Consistent marginals for the spin-1 Heisenberg J₁–J₃ chain

Each site n ∈ ℤ has a spin Sₙ of length 1 (ħ = 1), and

H = Σₙ [Sₙ·Sₙ₊₁ + Sₙ·Sₙ₊₃].

Bound the ground-state energy per site, e, by requiring a cluster's density matrix to look translation invariant.

Gaps and percentages come from the printed, rounded numbers.

On S₁…S₄, sharing each term equally among its copies gives

K = (1/3) (S₁·S₂ + S₂·S₃ + S₃·S₄) + S₁·S₄,

whose translates add up to H. The lowest sectors of K begin at −(4 + 2√7)/3 ≈ −3.0972 for total spin 0 (3 multiplets), −2.704 for 1 (6) and −1.898 for 2 (6). So e ≥ −3.0972 (bounds are verified and rounded outwards). Averaged over translations, the true state has the same reduced density matrix (marginal) on S₁S₂S₃ and S₂S₃S₄, and minimizing ⟨K⟩ under that condition raises the bound to −3. To see what matters, each row below requires one more operator to have the same mean on all its copies in the cluster. Each was picked for its gain and simplicity, from up to 13 tried at that step.

operator | copies' means in the previous optimal density matrix | e ≥ | part of the full gain so far
Sₙ·Sₙ₊₁ | −1.14, −1.75, −1.14 | −3 | 100%

The multipliers of these conditions add terms that cancel between translates. Rounded, they give the certificate

K′ = 0.5 S₁·S₂ + 0.5 S₃·S₄ + S₁·S₄.

For total spin 0, with S₁ + S₂ of length 0, 1 or 2, the matrix is [[−2, 2√3/3, 0], [2√3/3, −3/2, √15/6], [0, √15/6, −1/2]]. The lowest sectors of K′ begin at −3 for total spin 0, −2.810 for 1 and −2.249 for 2. So e ≥ −3.

Matrix-product states of bond dimension χ give e ≤ −2.177 (χ = 2), −2.287 (χ = 4), −2.350 (χ = 8), −2.362 (χ = 16) and −2.367 (χ = 32). The best product state found has −2.000, so the correlation energy is about 0.367. The table's three lower bounds impose no condition, equal means for the terms of H, and equal marginals. The gap from the third to −2.367 is given relative to the correlation energy.

cluster | states | no condition | terms of H | marginals | gap | time
S₁…S₄ | 81 | −3.0972 | −3 | −3 | 172% | 0.5 s
S₁…S₅ | 243 | −2.732 | −2.730 | −2.730 | 99% | 0.1 s
S₁…S₆ | 729 | −2.749 | −2.730 | −2.730 | 99% | 0.2 s
S₁…S₇ | 2187 | −2.576 | −2.50001 | −2.50001 | 36% | 3 s

Hence −2.50001 ≤ e ≤ −2.367. The lower bound comes from the marginals on S₁…S₇, by a separate certificate that is not printed. On S₁…S₇, operators outside H add nothing to the digits of −2.50001.

uncertified mean | optimum on 4 spins | on 7 | trial state
Sₙ·Sₙ₊₁ | −1.500 | −1.250 | −1.213
Sₙ·Sₙ₊₃ | −1.500 | −1.250 | −1.155

The optimum has entropy under 0.01 bits on S₁…S₄ but 1.58 on S₁S₂S₃, a drop that no translation-invariant state can have. On S₁…S₇ the drop is 0.73 bits.